Extended Bose–Hubbard model on the square lattice at fixed chemical potential: moment bootstrap

Each site of the infinite square lattice holds any number of bosons, n = b†b. A site has 4 neighbours.
H = −Σ_⟨ij⟩ (b_i†b_j + h.c.) + 4 Σ_⟨ij⟩ n_i n_j + 20 Σ n_i(n_i − 1) − 34 Σ n_i.
Bound e, the lowest energy per site over all particle numbers.

Bounds and proved ranges are rounded outwards (lower ends down, upper ends up). Gaps come from the rounded bounds.

For a first lower bound, dropping (b_i − b_j)†(b_i − b_j) ≥ 0 and n_i n_j ≥ 0 from every bond leaves 20n(n − 1) − 38n on each site. For n = 0, 1, 2, … this convex function starts 0, −38, −36, 6, so e ≥ −38.

Trial states give the upper bounds −26 from mean-field theory, which has n = 1; −26.1118 from a product of clusters of 4 sites. A pair gas starts from n = 1 everywhere, with energy −26. Exciting a bond to the normalized first-order correction to its two sites costs Δ = 36, with matrix element τ = 2. Let ψ be the square root of a distribution that excites disjoint bonds with weight y² each, y = 0.054. As ψ ≥ 0 and no off-diagonal element of H is positive, other hops can be dropped, and a bond that is excited with probability w adds at most w(Δ − 2τ/y). The monomer–dimer recursion gives w ≥ 0.0028578. With 2 bonds per site that adds at most −0.21761, so e ≤ −26.2176.

The bootstrap works with the moments of a large periodic lattice's ground state, which stays a ground state when averaged over the space group, complex conjugation and the global phase. Let 1 be a neighbour of site 0, and average over the choices. Then
e = −34⟨n⟩ + 20⟨b†²b²⟩ − 4⟨b₀†b₁⟩ + 8⟨n₀n₁⟩.
Minimizing this under constraints that the ground state obeys gives a lower bound. For any operators O, the matrix ⟨O†O′⟩ is positive (positivity), and ⟨[H, O]⟩ = 0 (stationarity). As no O can lower the energy, the matrix G(O, O′) = ½⟨O†[H, O′] + O′†[H, O]⟩ is positive too (stability). For example,
G(b, b) = 34⟨n⟩ − 40⟨b†²b²⟩ + 4⟨b₀†b₁⟩ − 16⟨n₀n₁⟩
G(b†, b†) = −34 + 62⟨n⟩ + 40⟨b†²b²⟩ − 4⟨b₀†b₁⟩ + 16⟨n₀n₁⟩
G(n, n) = 4⟨b₀†b₁⟩
G(b², b²) = 28⟨b†²b²⟩ − 80⟨b†³b³⟩ + 8⟨b₀†²b₀b₁⟩ − 32⟨b₀†²b₁†b₀²b₁⟩
G(b†b², b†b²) = −6⟨b†²b²⟩ − 86⟨b†³b³⟩ − 40⟨b†⁴b⁴⟩ + 8⟨b₀†²b₀b₁⟩ − 16⟨b₀†²b₁†b₀²b₁⟩ + 4⟨b₀†³b₀²b₁⟩ − 16⟨b₀†³b₁†b₀³b₁⟩
G(b†², b†²) = −56 + 432⟨n⟩ + 452⟨b†²b²⟩ + 80⟨b†³b³⟩ − 16⟨b₀†b₁⟩ + 128⟨n₀n₁⟩ − 8⟨b₀†²b₀b₁⟩ + 32⟨b₀†²b₁†b₀²b₁⟩
G(b, b†b²) = −6⟨b†²b²⟩ − 40⟨b†³b³⟩ + 4⟨b₀†²b₀b₁⟩ − 16⟨b₀†²b₁†b₀²b₁⟩

The first rung is positivity for the operators 1, b₀², b₀³, and b, b† and n on site 0 and its 4 neighbours. Later rungs add stationarity and stability, which grow with the moments in use, and these groups of operators with their adjoints (not counting any that the first rung has):
hops (8 operators): b_i†b_j, n_j on bonds at site 0
far (40 operators): b within three steps
two-step (28 operators): b_i†b_k for two-step paths that contain site 0
cubics (42 operators): b_i, n_i b_i, n_i b_j, b_i†b_j² on the hops' bonds
pairs (17 operators): b_i², b_i b_j there
quartics (25 operators): b_i†²b_i², b_i†²b_i b_j, n_i n_j there
integers: ⟨O†(n₀ − m)(n₀ − m − 1)O′⟩ is positive, for m = 0…3 and O of degree 2 or less
Each dual certificate is checked in interval arithmetic. Its residual is controlled by a priori bounds ⟨b†ᵏbᵏ⟩ ≤ 2.0, 1.9, 0.92, 0.21, … for k = 1, 2, …, which follow from G(bᵏ, bᵏ) ≥ 0.

Each row keeps the earlier constraints. Where there was a choice, the first column shows the gap that each candidate would leave, and the best was taken. Gaps to −26.2176 are relative to the size of the best trial state's retained hopping energy, which is 0.423.
gap if added | added | moments | largest matrix | e ≥ | gap | seconds (other candidates excluded)
– | first rung | 9 | 6 | −30.0358 | 903% | 0.02
– | stationarity and stability | 21 | 6 | −30.0358 | 903% | 0.02
hops 88%, far 903%, two-step 490%, cubics 102%, pairs 903%, quartics 894%, integers 501% | hops | 66 | 14 | −26.5890 | 88% | 0.05
far 88%, two-step 38%, cubics 36%, pairs 81%, quartics 31%, integers 86% | quartics | 154 | 39 | −26.3505 | 31% | 0.1
far 31%, two-step 19%, cubics 23%, pairs 27%, integers 24% | two-step | 204 | 67 | −26.2997 | 19% | 0.2
far 19%, cubics 14%, pairs 15%, integers 14% | integers | 222 | 67 | −26.2755 | 14% | 0.4
far 13%, cubics 12%, pairs 13% | cubics | 455 | 67 | −26.2674 | 12% | 1
far 4.5%, pairs 12% | far | 878 | 67 | −26.2366 | 4.5% | 4
– | pairs | 878 | 67 | −26.2363 | 4.4% | 4
The last rung has 59 stationarity equations. Its gap is 61% without stability, 13% without cubics, 12% without far, 8.5% without quartics, 8.3% without hops, 6.5% without two-step, 6.0% without integers, 4.5% without stationarity and 4.5% without pairs.

Some optimal moments of the first and last rungs follow. They are uncertified, and quantities at an optimum use their unrounded values. Extremizing a moment on the last rung, with the energy held below the best trial state's, proves a range for it. A dash marks a first-rung moment that isn't in e.
moment | first rung | last rung | proved range
⟨n⟩ | 1.0357 | 1.0001 | 0.9967 to 1.0024
⟨b†²b²⟩ | 0.037 | 0.015 | 0.011 to 0.022
⟨b₀†b₁⟩ | 1.036 | 0.125 | 0.104 to 0.147
⟨n₀n₁⟩ | 1.073 | 0.995 | 0.987 to 1.001
⟨b†³b³⟩ | – | 0.00019 | −0.00001 to 0.00061
At the last optimum, G(b, b†b²)² ≤ G(b, b) G(b†b², b†b²) reads 0.00915² ≤ 18.0 × 0.241. The bounds leave open whether the density is exactly 1. In all, −26.2363 ≤ e ≤ −26.2176.

With stationarity, stability, hops, quartics and two-step added, at other chemical potentials:
coefficient of Σ n | e ≥ | trial state's e | ⟨n⟩
−14 | −8.07 | −7.11 | 0.47 to 0.92
−24 | −16.45 | −16.21 | 0.85 to 1.01
−44 | −36.301 | −36.217 | 0.992 to 1.067
−54 | −47.76 | −46.93 | 1.07 to 1.50